Casimir bounds for a Heisenberg magnet on an infinite three-leg ladder

Site i has spin sᵢ and spin vector Sᵢ (ħ = 1). H is the sum of h over all shifts of the site numbers by multiples of 3. Enclose the ground-state energy per cell, e₀, for
  (a) h = 4S₁·S₂ + 4S₁·S₄ + 4S₂·S₃ + S₂·S₅ + 4S₃·S₆, with all spins 3/2
  (b) h = S₁·S₂ + S₁·S₄ + S₂·S₃ + S₂·S₅ + S₃·S₆, with spin 3/2 on sites 1 and 3; 1/2 on site 2

Bounds are rounded outwards (lower ones down, upper ones up). Percentages come from the rounded numbers as printed.

(a) Giving each term its own lowest eigenvalue, e₀ ≥ −255/4. Larger blocks can do better, and the addition of angular momenta solves some of them. Translates of a term count as the same term.

If the spins of two groups of sites add up to p ≥ q, the scalar product of their spin vectors is at least −q(p + 1). Allowing stars (a site with some of its neighbours), write h as the sum of the left sides in
  2S₄·(S₁ + S₅ + S₇) ≥ −2·(3/2)·(11/2) = −33/2
  (3/2)S₂·(S₁ + S₃) ≥ −(3/2)·(3/2)·4 = −9
  (1/2)S₅·(S₂ + S₄ + S₆ + S₈) ≥ −(1/2)·(3/2)·7 = −21/4
  2S₆·(S₃ + S₅ + S₉) ≥ −33/2
The shared terms add up: 2·2 = 4 for S₁·S₄, S₃·S₆; 2 + 3/2 + 1/2 = 4 for S₁·S₂; 3/2 + 1/2 + 2 = 4 for S₂·S₃; (1/2)·2 = 1 for S₂·S₅. So e₀ ≥ −189/4 = −47.25. Allowing bipartite blocks (two groups with every bond between them) gains nothing.

For an upper bound, take the state, repeated every six sites, with
  S₁ᶻ = S₃ᶻ = S₅ᶻ = 3/2, S₂ᶻ = S₄ᶻ = S₆ᶻ = −3/2
A bond between separate factors of the state gives ⟨Sᵢᶻ⟩⟨Sⱼᶻ⟩. Two cells give e₀ ≤ [4·(3/2)·(−3/2) + 4·(3/2)·(−3/2) + 4·(−3/2)·(3/2) + (−3/2)·(3/2) + 4·(3/2)·(−3/2) + 4·(−3/2)·(3/2) + 4·(−3/2)·(3/2) + 4·(3/2)·(−3/2) + (3/2)·(−3/2) + 4·(−3/2)·(3/2)]/2 = −153/4 = −38.25.

Hence −47.25 ≤ e₀ ≤ −38.25, a gap of 24% of the trial energy's depth below the spectrum's mean (at 0).

(b) Term by term, e₀ ≥ −43/4.

Allowing stars, write h as the sum of the left sides in
  (1/2)S₄·(S₁ + S₅ + S₇) ≥ −(1/2)·(3/2)·(9/2) = −27/8
  (1/2)S₅·(S₂ + S₄ + S₆ + S₈) ≥ −(1/2)·(1/2)·5 = −5/4
  (1/2)S₆·(S₃ + S₅ + S₉) ≥ −27/8
Here (1/2)·2 = 1 for S₁·S₄, S₂·S₅, S₃·S₆; 1/2 + 1/2 = 1 for S₁·S₂, S₂·S₃. So e₀ ≥ −8. Allowing bipartite blocks gains nothing.

For an upper bound, take the state, repeated every six sites, with
  S₅ + S₇ + S₉ (spin 7/2) and S₈ coupled to spin 3 up, with scalar product −9/4 and ⟨S₅ᶻ⟩ = 27/56, ⟨S₇ᶻ⟩ = ⟨S₉ᶻ⟩ = 81/56, ⟨S₈ᶻ⟩ = −3/8
  S₄ᶻ = S₆ᶻ = −3/2
In a group of sites at its largest spin p, Sᵢ acts as sᵢ/p times the group's spin, and an inner bond gives sᵢsⱼ. The moments follow from a rule: if spins p and q are coupled to total spin S with Sᶻ = S, the first has the mean z component [S(S+1) + p(p+1) − q(q+1)]/(2S + 2). Two cells give e₀ ≤ [−27/28 + (81/56)·(−3/2) − 27/28 + (−3/8)·(27/56) + (81/56)·(−3/2) + (−3/2)·(27/56) + (−3/2)·(81/56) + (27/56)·(−3/2) − 9/28 + (−3/2)·(81/56)]/2 = −5625/896 ≤ −6.2779.

Hence −8 ≤ e₀ ≤ −6.2779, a gap of 27% of the trial energy's depth below the spectrum's mean (at 0).